Choosing moments to bound the energy of a C₁₂H₁₀ hydrocarbon with one square and one hexagon in the Pariser–Parr–Pople model

The molecule is C₁₂H₁₀, with the SMILES C=Cc1cc2c(cc1C=C)C=C2. Its 12 carbons, numbered in that order, have one π orbital each, and the 13 bonds are 1–2–…–10, 11–12, 3–8, 5–12 and 6–11. The Hamiltonian is H = −Σ tᵢⱼhᵢⱼ + U Σ nᵢ↑nᵢ↓ + Σ Vᵢⱼ(nᵢ − 1)(nⱼ − 1), where hᵢⱼ = Σσ (c†ᵢσ cⱼσ + h.c.) hops along a bond. The hopping tᵢⱼ is 2.6 eV on 1–2 and 9–10, 2.2 eV on 2–3 and 8–9, and 2.4 eV on the other bonds, with U = 11.26 eV. The geometry is idealized as flat, with bonds of 1.4 Å, regular rings, radial bonds from the rings and 120° angles in the chains; 1–2–3–8 and 3–8–9–10 are trans. The last sum has each pair of atoms once. At r Å apart, Vᵢⱼ is Ohno's form U/√(1 + (Ur/14.4)²) rounded to 0.01 eV, which at the shortest distances gives 7.59 eV at 1.40 Å, 6.11 eV at 1.98 Å and 5.25 eV at 2.425 Å.

E₀ is the lowest energy of this finite lattice model with 12 π electrons. Which of 11 families of constraints raise a lower bound on it most cheaply?

Bounds are rounded outwards (lower ones down, upper ones up), and in the table of candidates, shares between 1.5% and 2% are rounded down. Unless stated otherwise, gaps and percentages come from the printed numbers.

The Hückel levels are ±5.8041, ±4.4792, ±3.4396, ±2.2343, ±2.0404 and ±0.5502 eV, so 12 free electrons close a shell below a gap of 1.1004 eV, at a total of −37.10 eV. With the interaction, the best determinant found, which breaks spin symmetry with |n↑ − n↓| up to 0.53, gives E₀ ≤ −25.001 eV, and a Lanczos vector of spin 0 over 853,776 determinants gives E₀ ≤ −26.814 eV. Their difference, 1.813 eV, serves as the correlation energy.

A ground state makes the matrix ⟨A†B⟩ positive semidefinite for A, B in any list of operators, and has ⟨A†(Σnᵢ − 12)⟩ = 0, so the least ⟨H⟩ under these conditions is a lower bound. The first list has 1, cᵢσ, nᵢ, nᵢ↑nᵢ↓, cᵢ↑cᵢ↓, the spins Sᵢ and their adjoints. Averaging over spin rotations, particle–hole conjugation and the symmetry (1↔10, 2↔9, 3↔8, 4↔7, 5↔6, 11↔12) leaves 171 unknown moments, and the bound is −37.096 eV, which up to rounding is no better than dropping the interaction. No state has the optimal moments found. They make atom 2 empty, single and double with probabilities p₀ = 0.000, p₁ = 1.000 and p₂ = 0.000, for which Cauchy–Schwarz limits √(⟨h₁₂⟩² + ⟨h₂₃⟩²) to √(8p₁)(√p₀ + √p₂) = 0.00, yet they have √(1.822² + 0.788²) = 1.99.

At atom 3 the equations of motion are
  [c₃↑, H] = −2.2c₂↑ − 2.4c₄↑ − 2.4c₈↑ + 11.26n₃↓c₃↑ + φc₃↑,
  [n₃↓c₃↑, H] = 11.26n₃↓c₃↑ + φn₃↓c₃↑ − 2.2(n₃↓c₂↑ − S⁻₃c₂↓ + c†₂↓c₃↑c₃↓) − 2.4(n₃↓c₄↑ − S⁻₃c₄↓ + c†₄↓c₃↑c₃↓) − 2.4(n₃↓c₈↑ − S⁻₃c₈↓ + c†₈↓c₃↑c₃↓),
where φ = 7.59(n₂ − 1) + 7.59(n₄ − 1) + 7.59(n₈ − 1) + 5.25(n₁ − 1) + … is the potential of the other atoms.
They suggest some of these 11 candidates, each taken together with adjoints, spin-rotated images and i ↔ j:
- Hubbard operators: nᵢ↓cᵢ↑ on the 12 atoms
- bond hops: c†ᵢσ cⱼσ′ on the 13 bonds
- bond pairs: cᵢσ cⱼσ′ on the 13 bonds
- spin-dressed electrons: Sᶻᵢcⱼ↑ + S⁻ᵢcⱼ↓ on the 13 bonds
- pair-dressed holes: c†ⱼ↓cᵢ↑cᵢ↓ on the 13 bonds
- spin-3/2 operators: S⁺ᵢcⱼ↓ on the 13 bonds
- exchange operators: Sᵢ·Sⱼ on the 13 bonds
- distant spin dressings: Sᶻᵢcₖ↑ + S⁻ᵢcₖ↓ on the 16 pairs i, k two bonds apart
- distant charge dressings: nᵢcₖ↑ on the 16 pairs i, k two bonds apart
- two-site density matrices: ρ ⪰ 0 on the 13 bonds
- three-site density matrices: ρ ⪰ 0 on the 18 connected triples

Each round tries every candidate left. The table gives the share of the remaining gap that it closes, and in brackets the moments that it adds. Of those that close at least 2% and a third of the round's largest share, the best per added moment is kept. A row ends when its family is kept. We stop after six rounds. Figures for sets whose bounds aren't printed use unrounded values.

candidate | round 1 | round 2 | round 3 | round 4 | round 5 | round 6
Hubbard operators | 50% (51) | 35% (43)
bond hops | 74% (226) | 65% (226) | 58% (226)
bond pairs | 29% (86) | 5% (86) | 0% (86) | 1.5% (64) | 15% (64)
spin-dressed electrons | 0% (147) | 21% (139) | 17% (204) | 19% (195)
pair-dressed holes | 33% (130) | 12% (130) | 2% (195) | 5% (177) | 18% (315) | 11% (315)
spin-3/2 operators | 0% (100) | 1% (92) | 0% (92) | 0% (83) | 0.3% (65) | 1% (65)
exchange operators | 0% (108) | 0% (108) | 0% (108) | 0% (189) | 0.3% (171) | 1% (171)
distant spin dressings | 0% (199) | 1% (199) | 3% (279) | 13% (279) | 6% (433) | 6% (433)
distant charge dressings | 0% (199) | 7% (199) | 31% (279) | 17% (279) | 20% (449) | 16% (449)
two-site density matrices | 27% (8)
three-site density matrices | 53% (330) | 36% (322) | 32% (306) | 20% (261) | 28% (225) | 17% (225)

round | added | moments | largest block | seconds for the kept set | E₀ ≥ | gap/correlation energy
1 | two-site density matrices | 179 | 7 | 0.3 | −34.355 | 416%
2 | Hubbard operators | 222 | 12 | 0.2 | −31.688 | 269%
3 | bond hops | 448 | 15 | 0.4 | −28.844 | 112%
4 | spin-dressed electrons | 643 | 25 | 0.7 | −28.451 | 90%
5 | bond pairs | 707 | 25 | 0.8 | −28.213 | 77%
6 | three-site density matrices | 932 | 25 | 1.9 | −27.974 | 64%

The spin-dressed electrons work together with the two-site density matrices: they raise the bound by under 0.001 eV in round 1, but by 1.599 eV in round 2. Once the bond hops are in, the gain from distant charge dressings falls from 1.507 eV to 0.344 eV. Leaving one family out of the final set multiplies its gap by 1.00 (two-site density matrices), 1.05 (Hubbard operators), 2.4 (bond hops), 1.40 (spin-dressed electrons), 1.02 (bond pairs) and 1.21 (three-site density matrices).

Here are some uncertified moments of the optima found, beside the symmetry-averaged trial state's. Spin correlations are left out where the energy needn't fix them yet.

moment | round 1 | round 2 | round 6 | trial state
⟨n₁↑n₁↓⟩ | 0.102 | 0.179 | 0.164 | 0.167
⟨n₂↑n₂↓⟩ | 0.102 | 0.196 | 0.183 | 0.182
⟨n₃↑n₃↓⟩ | 0.072 | 0.204 | 0.204 | 0.203
⟨n₄↑n₄↓⟩ | 0.072 | 0.197 | 0.194 | 0.195
⟨n₅↑n₅↓⟩ | 0.073 | 0.195 | 0.203 | 0.196
⟨h₁₂⟩ | 1.612 | 1.766 | 1.729 | 1.783
⟨h₂₃⟩ | 1.045 | 0.791 | 0.717 | 0.626
⟨h₃₄⟩ | 1.027 | 1.085 | 1.087 | 1.069
⟨h₃₈⟩ | 1.102 | 1.193 | 1.208 | 1.244
⟨h₄₅⟩ | 1.404 | 1.398 | 1.364 | 1.393
⟨S₁·S₂⟩ | – | – | −0.428 | −0.446
⟨S₂·S₃⟩ | – | – | −0.087 | −0.060
⟨S₃·S₄⟩ | – | – | −0.175 | −0.162
⟨S₃·S₈⟩ | – | – | −0.219 | −0.219

The mean occupations per one-electron orbital, each rounded on its own, are:

level | round 1 | round 2 | round 6 | trial state
−5.8041 | 1.998 | 1.997 | 1.981 | 1.978
−4.4792 | 1.999 | 1.993 | 1.976 | 1.961
−3.4396 | 1.978 | 1.984 | 1.964 | 1.945
−2.2343 | 1.957 | 1.971 | 1.943 | 1.913
−2.0404 | 1.993 | 1.965 | 1.935 | 1.919
−0.5502 | 1.945 | 1.788 | 1.777 | 1.815
0.5502 | 0.055 | 0.212 | 0.223 | 0.185
2.0404 | 0.007 | 0.035 | 0.065 | 0.081
2.2343 | 0.043 | 0.029 | 0.057 | 0.086
3.4396 | 0.022 | 0.016 | 0.036 | 0.055
4.4792 | 0.001 | 0.007 | 0.024 | 0.039
5.8041 | 0.002 | 0.003 | 0.019 | 0.021

With the multipliers checked in interval arithmetic, the families kept give −27.974 ≤ E₀ ≤ −26.814 eV.